Closing an energy window from both sides: 9 electrons in 8 orbitals of Cu(CO)O with its C–O3 bond stretched to 2.90 Å

Cu(CO)O, linear at the metal, with its C–O3 bond stretched from 1.15 to 2.90 Å. It lies along z. We keep 9 electrons in 8 localized ROHF/def2-SVP orbitals of the doublet, and freeze the other 42. Filled in the mean field: 1 = dπ(Cu), 2 = p(O3), 3 = p′(O3), 4 = pz(C). Half filled: 5 = p(O4). Empty: 6 = p(C), 7 = p′(C), 8 = pz(O3).

H = Σ h_pq E_pq + ½ Σ (pq|rs)(E_pq E_rs − δ_qr E_ps), where E_pq = a_p†a_q + b_p†b_q, and a and b annihilate up and down electrons. Our bounds are for this finite model, defined by these rounded integrals, with h_pq = h_qp, (pq|rs) = (qp|rs) = (rs|pq) and all others zero. Repulsion integrals under 2 were replaced by their mean field. All energies are in millihartree.
h11 = −2918, h22 = −3501, h33 = −3501, h44 = −2637, h55 = −1840, h66 = −2523, h77 = −2471, h88 = −3513, h12 = −1, h15 = −93, h17 = 69, h26 = 14, h27 = 16, h36 = −16, h37 = 14, h48 = 100, h57 = −51
(11|11) = 935, (11|22) = 116, (11|33) = 116, (11|44) = 303, (11|55) = 333, (11|66) = 344, (11|77) = 338, (11|88) = 121, (22|22) = 803, (22|33) = 723, (22|44) = 202, (22|55) = 86, (22|66) = 171, (22|77) = 174, (22|88) = 718, (33|33) = 803, (33|44) = 202, (33|55) = 86, (33|66) = 171, (33|77) = 174, (33|88) = 718, (44|44) = 565, (44|55) = 160, (44|66) = 504, (44|77) = 513, (44|88) = 220, (55|55) = 743, (55|66) = 183, (55|77) = 174, (55|88) = 88, (66|66) = 565, (66|77) = 518, (66|88) = 184, (77|77) = 584, (77|88) = 187, (88|88) = 792
(14|14) = 5, (15|15) = 20, (16|16) = 4, (17|17) = 51, (23|23) = 40, (28|28) = 40, (38|38) = 40, (46|46) = 31, (47|47) = 32, (48|48) = 14, (57|57) = 7, (67|67) = 28
(11|15) = 81, (11|17) = −154, (11|27) = 2, (11|36) = −2, (11|48) = 22, (11|57) = −20, (22|15) = 5, (22|17) = 11, (22|26) = −7, (22|27) = −10, (22|36) = 8, (22|37) = −6, (22|48) = −52, (22|57) = 7, (33|15) = 5, (33|17) = 11, (33|26) = −6, (33|27) = −9, (33|36) = 10, (33|37) = −7, (33|48) = −52, (33|57) = 7, (44|15) = 24, (44|17) = 40, (44|26) = 2, (44|27) = 3, (44|36) = −3, (44|37) = 2, (44|48) = 48, (44|57) = 26, (55|15) = −57, (55|17) = −33, (55|48) = 9, (55|57) = −48, (66|15) = 27, (66|17) = 32, (66|26) = 3, (66|27) = 3, (66|36) = −4, (66|37) = 2, (66|48) = 45, (66|57) = 23, (77|15) = 28, (77|17) = 47, (77|26) = 2, (77|27) = 4, (77|36) = −3, (77|37) = 3, (77|48) = 46, (77|57) = 30, (88|15) = 6, (88|17) = 13, (88|26) = −6, (88|27) = −8, (88|36) = 8, (88|37) = −6, (88|48) = −57, (88|57) = 8
(14|47) = 6, (15|17) = −15, (15|48) = 2, (15|57) = 4, (16|67) = 4, (17|48) = 5, (17|57) = 11, (24|28) = −4, (34|38) = −4, (45|47) = 2, (46|68) = 5, (47|78) = 5, (48|57) = 3, (56|67) = 2

We want a narrow window on the energy E of the lowest doublet. Is the lower bound or the trial state more at fault? The variational 2-RDM (two-electron reduced density matrix) lower bound, or bootstrap, is a semidefinite program. Its unknowns are the one- and two-body moments (expectation values), and it minimizes ⟨H⟩ under conditions that the true state meets. The moments that it finds, the minimizer, need not be those of any state. They can be taken real, and averaged over spin rotations and the changes of orbitals' signs that leave H unchanged. For an open shell, averaging over rotations makes the program smaller but the bound weaker. We start with the sum rules ⟨N⟩ = 9, ⟨E_pq N⟩ = 9⟨E_pq⟩ and ⟨S²⟩ = ¾, and with ⟨O†O⟩ ≥ 0 for every O that removes two electrons (the P condition), adds two (Q) or moves one (G). At each step we try further conditions, going on to larger ones, up to a limit, if none gains much. We shortlist them by their results, and from that list keep the cheapest that gains at least three quarters as much as the best. We then try some larger trial states, and take the smallest that would gain more than that condition did. As if full CI were out of reach, we allow at most 1999 coefficients.

For orbital 1, say, α1 = a1†a1, β1 = b1†b1, α1′ = 1 − α1, n1 = E11, m1 = 2 − n1, q1 = n1 − 1, S1 is its spin, and z1, s1 and d1 project on zero, single and double occupation. A configuration lists the number of electrons in each orbital. The upper bound comes from a cheap configuration-interaction (CI) trial state, here CI in the configurations 21211011, 21221010, 21212001, 22211001, 11211021 and 21201012, at −16106.654. Its main configurations, with their weights rounded down, are 21211011 93.4%, 21221010 4.5%, 21212001 1.6%, 21201012 0.15%, 22211001 0.10%, 11211021 0.06%. We start from the minimizer's likeliest configuration, and add others, now and later, in order of their gains in perturbation theory. Numbers are computed in floating point unless they are called proved. Proved bounds are rounded outwards. Unproved energies and gains can be off by 1 in their last digit, as we round them so that they add up. Working uses the printed numbers, an expectation value given without working uses the unrounded moments, and a 0 may be a small number rounded.

Step 1. P, Q and G give −16123.275, which leaves a gap of 16.621. We show a few of the moments, rounded, in units of 10⁻⁴. We mostly pick ones that differ a lot from the trial state's, or that a test below depends on.
moment | meaning | trial state | minimizer
m3 | holes in p′(O3) | 0 | 5627
z4 | pz(C) empty | 15 | 122
m4q8 | holes in pz(C) times excess electrons in pz(O3) | 30 | 2084
S2·S7 | spin correlation of p(O3) and p′(C) | −4544 | −929
E71 | an electron from dπ(Cu) to p′(C) | −236 | 811
E84 | an electron from pz(C) to pz(O3) | −2023 | −2550
E84n8 | an electron from pz(C) to pz(O3), times electrons in pz(O3) | 451 | −802
Against the trial state, the minimizer changes the terms of H that move no electrons by +18.82. Among the others, it saves most on moving an electron from dπ(Cu) to p′(C) (−7.65), then an electron from pz(C) to pz(O3) (−5.54), then a pair from dπ(Cu) to p′(C) (−5.53).

Erdahl's T1 condition is ⟨O†O + OO†⟩ ≥ 0 for any sum O of products of three annihilators. The three-body terms cancel. T2 is like T1, but for products of a creator followed by two annihilators. The negative eigenvalues of the whole T1 matrix, over spin orbitals, add up to −20307 in those units, with most weight on products of the orbitals 257 (7%), 357 (6%), 447 (5%) and 446 (5%). Those of T2 add up to −86310, led by 8†47 (3%), 4†48 (3%), 8†46 (2%) and 7†47 (2%).

To find the numbered tests, we scan thousands of simple inequalities at the minimizer, and pick a few that it breaks, favouring short ones with a large estimated gain.

(1) X = m4 − q8, or 3 less the electrons in pz(C) and pz(O3), takes integer values, so X² ≥ X.
⟨X⟩ = ⟨m4 − q8⟩ = 7918 − 803 = 7115
⟨X²⟩ = ⟨1 + m4 + 2 z4 − s8 − 2 m4q8⟩ = 10000 + 7918 + 2(122) − 8664 − 2(2084) = 5330
⟨½X(X − 1)⟩ = ½(5330) − ½(7115) = −892.5, which is impossible. The trial state gives 0.

(2) This tests the amplitude for moving an electron from pz(C) to pz(O3) with the T1 operators u = a4b4a8 and v = a4a8b8, writing (u,v) for ⟨u†v + vu†⟩.
(u,u) = ⟨α4β4α8 + α4′β4′α8′⟩ = ⟨½ − ½ m4 + ½ q8 + z4 − ½ m4q8⟩ = 5000 − ½(7918) + ½(803) + 122 − ½(2084) = 522.5
(v,v) = ⟨α4α8β8 + α4′α8′β8′⟩ = ⟨½ + ½ q8 − ½ s8 − ½ m4q8⟩ = 5000 + ½(803) − ½(8664) − ½(2084) = 27.5
(u,v) = ⟨b8†b4α4′ − b8†b4α8⟩ = ⟨−½ E84n8 + ½ E84m4⟩ = −½(−802) + ½(970) = 886
For O = u − v, (O,O) = 522.5 + 27.5 − 2(886) = −1222, which is impossible. The trial state gives 0.

Braces limit O to some orbitals. Three sets in braces give the orbitals for each of O's three factors. Doublet or quartet limits O to that spin. We can ask that a few orbitals have a positive reduced density matrix, with only the electron numbers and spins that the other orbitals can complete. Its higher moments are new unknowns, shared with any other condition on those orbitals.
A condition's cost is its number of Lagrange multipliers: one for an equation or inequality, and r(r + 1)/2 for each spin block with r rows, which makes 6304 for P, Q and G. Its least eigenvalue is that of its matrix at the current minimizer, in the moments' units, with a row for each distinct product of operators. Its gain is the rise in the bound when we add it and solve again. A density matrix has a row for each allowed state. Higher moments are chosen to make the least eigenvalue as large as possible, even where kept conditions share them.
To search for good orbitals for a type of condition, we estimate the gains of many choices, solve with up to three of the most promising, and list the best. Other candidates may just take the orbitals of a numbered test. In all we solve with 9 conditions, and list 6.
condition | cost | least eigenvalue | gain
(2) with any coefficients | 3 | −645 | 0.580
density matrix of {4,8} | 15 | −161 | 0.754
doublet T2 on {1,2,3,6,7}†{4,8}{4,8} | 210 | −665 | 1.080
T1 on {2,3,4,6,8} | 875 | −798 | 1.872
density matrix of {1,5,6,7} | 944 | −3.3 | 3.001
T1 on {6,7,8}{2,3,4,8}{2,3,4,8} | 1110 | −857 | 3.036
We keep the density matrix of {1,5,6,7}, and the gap falls to 13.620.

We can also lower the upper bound. The trial state has 18 coefficients, one for each spin-adapted configuration, and we try some with more.
trial state | coefficients | fall in energy
the same CI with 21222000 and 01212021 added | 21 | 1.318
CI with at most one singly occupied orbital | 280 | −79.925
CISD (up to two electrons moved from 21211011) | 862 | 2.070
multireference CISD (up to two electrons moved from 21211011 or 21221010) | 958 | 2.210
The condition gained more, so the trial state stays.

Step 2.
moment | meaning | trial state | minimizer
m3 | holes in p′(O3) | 0 | 5408
n7 | electrons in p′(C) | 9829 | 6278
m4q8 | holes in pz(C) times excess electrons in pz(O3) | 30 | 2101
S2·S7 | spin correlation of p(O3) and p′(C) | −4544 | −1097
E84 | an electron from pz(C) to pz(O3) | −2023 | −2582

The negative eigenvalues of T1 add up to −19483, led by 457 (8%), 257 (8%), 357 (6%) and 447 (6%). Those of T2 add up to −83054, led by 8†47 (4%), 4†28 (3%), 7†47 (3%) and 4†48 (2%).

(3) W = 3 S5·S7 − 5 S4·S7 vanishes unless p′(C) has an unpaired electron. If only orbital 5 has one too, W ≥ −9/4, and if only 4 has, W ≥ −5/4. If both have, W is −½ in the quartet and −3 or 4 in the doublets. So W ≥ −3 s7.
⟨3 s7 + 3 S5·S7 − 5 S4·S7⟩ = 3(6164) + 3(−4347) − 5(1396) = −1529, which is impossible. The trial state gives 8272.

(4) X = m4 − m1 − q8 takes integer values, so X² ≥ X.
⟨X⟩ = ⟨m4 − m1 − q8⟩ = 8379 − 94 − 895 = 7390
⟨X²⟩ = ⟨1 + m1 + m4 + 2 z1 + 2 z4 − s8 − 2 m1m4 + 2 m1q8 − 2 m4q8⟩ = 10000 + 94 + 8379 + 2(22) + 2(93) − 8559 − 2(90) + 2(−16) − 2(2101) = 5730
⟨½X(X − 1)⟩ = ½(5730) − ½(7390) = −830, which is impossible. The trial state gives 0.

We solve with 13 conditions, and list 9.
condition | cost | least eigenvalue | gain
(4) alone | 1 | – | 0.682
density matrix of {4,5,7} | 105 | −43 | 0.388
(4) for every choice of orbitals | 168 | – | 0.699
T1 on {2,4,7,8} | 220 | −812 | 1.531
(3) for every choice of orbitals | 336 | – | 0.118
T2 on {1,4,8} | 423 | −129 | 0.112
density matrix of {2,4,7,8} | 944 | −21 | 2.891
T1 on {6,7,8}{2,3,4,8}{2,3,4,8} | 1110 | −1026 | 2.993
T1 on {4,8}{2,3,4,5}{4,6,7,8} | 1143 | −1076 | 3.080
We keep the density matrix of {2,4,7,8}, and the gap falls to 10.729.

trial state | coefficients | fall in energy
the same CI with 21222000 and 01212021 added | 21 | 1.318
CI with a fixed number of electrons in each group of orbitals (3 in {1,5}, 3 in {2,3}, 2 in {4,8}, 1 in {6,7}) | 72 | −2.661
CISD (up to two electrons moved from 21211011) | 862 | 2.070
multireference CISD (up to two electrons moved from 21211011, 21221010 or 21212001) | 1047 | 2.220
The condition gained more, so the trial state stays.

Step 3.
moment | meaning | trial state | minimizer
m3 | holes in p′(O3) | 0 | 6551
m3m4 | holes in p′(O3) times holes in pz(C) | 0 | 6010
S2·S7 | spin correlation of p(O3) and p′(C) | −4544 | −927
E71² | a pair from dπ(Cu) to p′(C) | 0 | −591
E43E78 | electrons from p′(O3) to pz(C) and from pz(O3) to p′(C) | 0 | −4247
Against the trial state, the minimizer changes the terms of H that move no electrons by +10.41. Among the others, it saves most on moving a pair from dπ(Cu) to p′(C) (−3.01), then an electron from pz(C) to pz(O3) (−2.92), then an electron from dπ(Cu) to p′(C) (−2.90).

The negative eigenvalues of T1 add up to −14482, led by 347 (6%), 457 (6%), 446 (6%) and 378 (5%). Those of T2 add up to −75248, led by 4†38 (4%), 7†78 (3%), 7†47 (3%) and 7†57 (2%).

(5) This tests the amplitude for moving two electrons from p′(O3) and pz(O3) to pz(C) and p′(C) with the T2 operators u = E34a4, v = E68a4 and w = E78a4.
(u,u) = ⟨½ m3 + z4 − ½ m3m4⟩ = 364
(v,v) = ⟨1 − ½ m4 − ½ n6 + q8 + ½ m4n6 − ½ m4q8 − ½ n6q8 − 2 S6·S8⟩ = 7407
(w,w) = ⟨1 − ½ m4 − ½ n7 + q8 + ½ m4n7 − ½ m4q8 − ½ n7q8 − 2 S7·S8⟩ = 9720
(u,v) = ⟨½ E43E68⟩ = 1464
(u,w) = ⟨½ E43E78⟩ = −2124
(v,w) = ⟨½ E76m4 + E86E78⟩ = 587
For O = 6u − v + w, (O,O) = 36(364) + 7407 + 9720 − 12(1464) + 12(−2124) − 2(587) = −13999, which is impossible. The trial state gives 18464. Mixing in 13999/32463 ≈ 43% of the trial state would repair it, so alone it can close at most that much of the gap.

(6) X = m2 + m3 − 1, or 3 less the electrons in p(O3) and p′(O3), takes integer values, so X² ≥ X.
⟨X⟩ = ⟨m2 + m3 − 1⟩ = 5342 + 6551 − 10000 = 1893
⟨X²⟩ = ⟨1 − m2 − m3 + 2 z2 + 2 z3 + 2 m2m3⟩ = 10000 − 5342 − 6551 + 2(4) + 2(7) + 2(1748) = 1625
⟨½X(X − 1)⟩ = ½(1625) − ½(1893) = −134, which is impossible. The trial state gives 10.1.

We solve with 17 conditions, and list 9. From a long list like this one we also drop some at random, but never the best of all.
condition | cost | least eigenvalue | gain
(5) alone | 1 | – | 0.137
(6) alone | 1 | – | 0.171
(6) for every choice of orbitals | 28 | – | 0.171
T2 on {3,6,7}†{4}{4,8} | 51 | −681 | 0.353
density matrix of {3,4,7,8} | 944 | −19 | 1.068
T1 on {4,8}{2,3,4,5}{4,6,7,8} | 1143 | −826 | 1.244
T1 on {2,3,4,6,7,8} | 2695 | −812 | 1.407
T2 on {3,4,6,7,8}†{4,7,8}{3,4,5,8} | 6085 | −1225 | 1.075
T1 on {2,3,4,5,6,7,8} | 6958 | −918 | 2.121
We keep T1 on {2,3,4,5,6,7,8}, and the gap falls to 8.608.

trial state | coefficients | fall in energy
the same CI with 21222000, 01212021, 21210021 and 21202002 added | 24 | 1.651
multireference CISD (up to two electrons moved from 21211011, 21221010 or 21212001) | 1047 | 2.220
CI with at most three singly occupied orbitals | 1400 | −1.925
CISDT (up to three electrons moved from 21211011) | 1872 | 2.386
We move to multireference CISD (up to two electrons moved from 21211011, 21221010 or 21212001), at −16108.874, and the gap falls to 6.388.

Step 4.
moment | meaning | trial state | minimizer
d7 | p′(C) doubly occupied | 18 | 54
n6 | electrons in p(C) | 365 | 3632
n7 | electrons in p′(C) | 9411 | 5395
E84 | an electron from pz(C) to pz(O3) | −2024 | −2442
E71² | a pair from dπ(Cu) to p′(C) | −82 | −623

The negative eigenvalues of T1 add up to −795, led by 157 (22%), 167 (18%), 257 (12%) and 177 (6%). Those of T2 add up to −24096, led by 7†57 (11%), 7†78 (6%), 7†27 (5%) and 4†48 (4%).

(7) The spin of p′(C) can't pair fully with p(O4) and pz(O3) at once. They have spin j ≤ 1, and its product with a spin ½ is at least −(j + 1)/2. So S7·(S5 + S8) ≥ −s7.
⟨s7 + S5·S7 + S7·S8⟩ = 5286 + (−3883) + (−2174) = −771, which is impossible. The trial state gives 1566.

We solve with 17 conditions, and list 9.
condition | cost | least eigenvalue | gain
density matrix of {5,7,8} | 105 | −30 | 0.350
(7) for every choice of orbitals | 168 | – | 0.242
density matrices of {2,5,7}, {3,4,8}, {4,5,7} and {5,7,8} | 420 | −30 | 0.507
density matrix of {2,5,7,8} | 944 | −11 | 0.652
T1 on {2,3,4,6,7,8} | 2695 | 2.0 | 0.000
T1 on {1,2,4,5,6,7,8} | 6958 | −44 | 0.136
quartet T2 on {2,3,4,5,6,7,8} | 10878 | −779 | 0.936
T2 on {2,3,4,5,7,8} | 27531 | −758 | 0.949
T2 on {2,3,4,6,7,8}†{2,4,5,8}{3,5,6,7,8} | 28689 | −772 | 1.743
The last addition has cut the gain of T1 on {2,3,4,6,7,8} from 1.407 to 0.000. We keep T2 on {2,3,4,6,7,8}†{2,4,5,8}{3,5,6,7,8}, and the gap falls to 4.645.

trial state | coefficients | fall in energy
the same CI with 02112021, 02111121 and 22101102 added | 1056 | 0.110
the same CI with 02112021, 02111121, 22101102, 12101022, 12111201, 02122020, 22100022 and 02111211 added | 1070 | 0.146
multireference CISD (up to two electrons moved from 21211011 or 22111011) | 1126 | 0.119
CISDT (up to three electrons moved from 21211011) | 1872 | 0.166
The condition gained more, so the trial state stays.

Step 5.
moment | meaning | trial state | minimizer
m3 | holes in p′(O3) | 1268 | 6258
n7 | electrons in p′(C) | 9411 | 5791
m2q8 | holes in p(O3) times excess electrons in pz(O3) | −391 | 920
E71 | an electron from dπ(Cu) to p′(C) | −201 | 374
E84 | an electron from pz(C) to pz(O3) | −2024 | −2305
Against the trial state, the minimizer changes the terms of H that move no electrons by +4.13. Among the others, it saves most on moving an electron from pz(C) to pz(O3) (−3.02), then an electron from dπ(Cu) to p′(C) (−2.56), then a pair from dπ(Cu) to p′(C) (−2.55).

The negative eigenvalues of T1 add up to −479, led by 167 (30%), 177 (10%), 455 (7%) and 357 (7%). Those of T2 add up to −3549, led by 4†48 (6%), 4†44 (4%), 8†48 (4%) and 1†14 (4%).

(8) X = m2 + m3 − q8 − 1, or 4 less the electrons in p(O3), p′(O3) and pz(O3), takes integer values, so X² ≥ X.
⟨X⟩ = ⟨m2 + m3 − q8 − 1⟩ = 5197 + 6258 − 691 − 10000 = 764
⟨X²⟩ = ⟨2 − m2 − m3 + 2 q8 + 2 z2 + 2 z3 − s8 + 2 m2m3 − 2 m2q8 − 2 m3q8⟩ = 20000 − 5197 − 6258 + 2(691) + 2(6) + 2(13) − 8443 + 2(1329) − 2(920) − 2(867) = 606
⟨½X(X − 1)⟩ = ½(606) − ½(764) = −79, which is impossible. The trial state gives 35.

We solve with 8 conditions, and list 7.
condition | cost | least eigenvalue | gain
(8) for every choice of orbitals | 56 | – | 0.141
density matrix of {2,3,8} | 105 | −4.5 | 0.454
density matrix of {2,3,4,8} | 944 | −2.8 | 0.912
all of T1 | 15792 | −39 | 0.206
T2 on {1,4,5,6,7,8} | 27531 | −61 | 0.299
T2 on {2,3,4,5,7,8} | 27531 | −94 | 0.085
doublet T2 on {1,4,5,6,7,8}†{1,4,5,7,8}{1,2,4,5,6,7} | 34980 | −61 | 0.294
We keep the density matrix of {2,3,4,8}, and the gap falls to 3.733.

trial state | coefficients | fall in energy
the same CI with 02112021, 02111121, 22101102, 12101022, 12111201, 02122020, 22100022 and 02111211 added | 1070 | 0.146
multireference CISD (up to two electrons moved from 21211011 or 22111011) | 1126 | 0.119
multireference CISD (up to two electrons moved from 21211011, 22111011 or 21221010) | 1203 | 0.159
CISDT (up to three electrons moved from 21211011) | 1872 | 0.166
The condition gained more, so the trial state stays.

Step 6.
moment | meaning | trial state | minimizer
m2 | holes in p(O3) | 8715 | 4967
m3 | holes in p′(O3) | 1268 | 5841
z1 | dπ(Cu) empty | 4 | 24
S1·S4 | spin correlation of dπ(Cu) and pz(C) | 0 | −54
E84 | an electron from pz(C) to pz(O3) | −2024 | −2186

The negative eigenvalues of T1 add up to −346, led by 167 (21%), 177 (16%), 147 (9%) and 455 (9%). Those of T2 add up to −2276, led by 6†36 (6%), 1†14 (5%), 6†46 (4%) and 7†57 (4%).

(9) The spin of dπ(Cu) can't pair fully with pz(C), p(O4) and p′(C) at once. They have spin j ≤ 3/2. So S1·(S4 + S5 + S7) ≥ −(5/4) s1.
⟨(5/4) s1 + S1·S4 + S1·S5 + S1·S7⟩ = (5/4)(73) + (−54) + (−37) + (−26) = −25.75, which is impossible. The trial state gives 12.5. So alone it can close at most 25.75/38.25 ≈ 67% of the gap.

We solve with 6 conditions, and list 5.
condition | cost | least eigenvalue | gain
(9) alone | 1 | – | 0.027
density matrix of {2,3,8} | 105 | 0.01 | 0.000
density matrix of {1,4,5,7} | 944 | −0.72 | 0.369
all of T1 | 15792 | −38 | 0.214
quartet T2 | 25200 | −48 | 0.117
We keep the density matrix of {1,4,5,7}, and the gap falls to 3.364.

trial state | coefficients | fall in energy
the same CI with 02112021, 02111121, 22101102, 12101022, 12111201, 02122020, 22100022 and 02111211 added | 1070 | 0.146
multireference CISD (up to two electrons moved from 21211011 or 22111011) | 1126 | 0.119
multireference CISD (up to two electrons moved from 21211011, 22111011 or 21221010) | 1203 | 0.159
CISDT (up to three electrons moved from 21211011) | 1872 | 0.166
The condition gained more, so the trial state stays.

We stop here, as the conditions' gains have become small next to their total so far.

T2′ extends T2 by letting each of its two squares add its own single annihilators, on any of the same orbitals, to O.
These six additions cost 39423. Leaving out each addition in turn would lose 0.453, 0.640, 0.067, 0.715, 0.924 and 0.369. For comparison, with the last trial state, P, Q and G would leave 7.480 with all of T1 at a cost of 15792, or 3.272 with all of T2′ at a cost of 164856.

For the member of the multiplet with Sz = S, which S₊ annihilates, instead of the average over rotations, P, Q and G alone would cost 18200 and leave an energy gap of 12.388.

For the conditions that we kept, the Lagrange multipliers write H as a constant plus terms with nonnegative expectation values (a sum-of-squares certificate, too long to print). Rounding them and the trial state, checking in exact arithmetic and rounding the result outwards proves −16112.239 ≤ E ≤ −16108.874.
Evaluating the certificate in the trial state shows where the remaining gap is, rounded so as to add up: 0.057 in P, 0.111 in Q, 0.676 in G, 0.059 in the density matrix of {1,5,6,7}, 0.614 in the density matrix of {2,4,7,8}, 0.272 in T1 on {2,3,4,5,6,7,8}, 1.139 in T2 on {2,3,4,6,7,8}†{2,4,5,8}{3,5,6,7,8}, 0.203 in the density matrix of {2,3,4,8} and 0.233 in the density matrix of {1,4,5,7}. Full CI, which is affordable here, gives −16109.070, so 0.196 of the gap is the trial state's own error.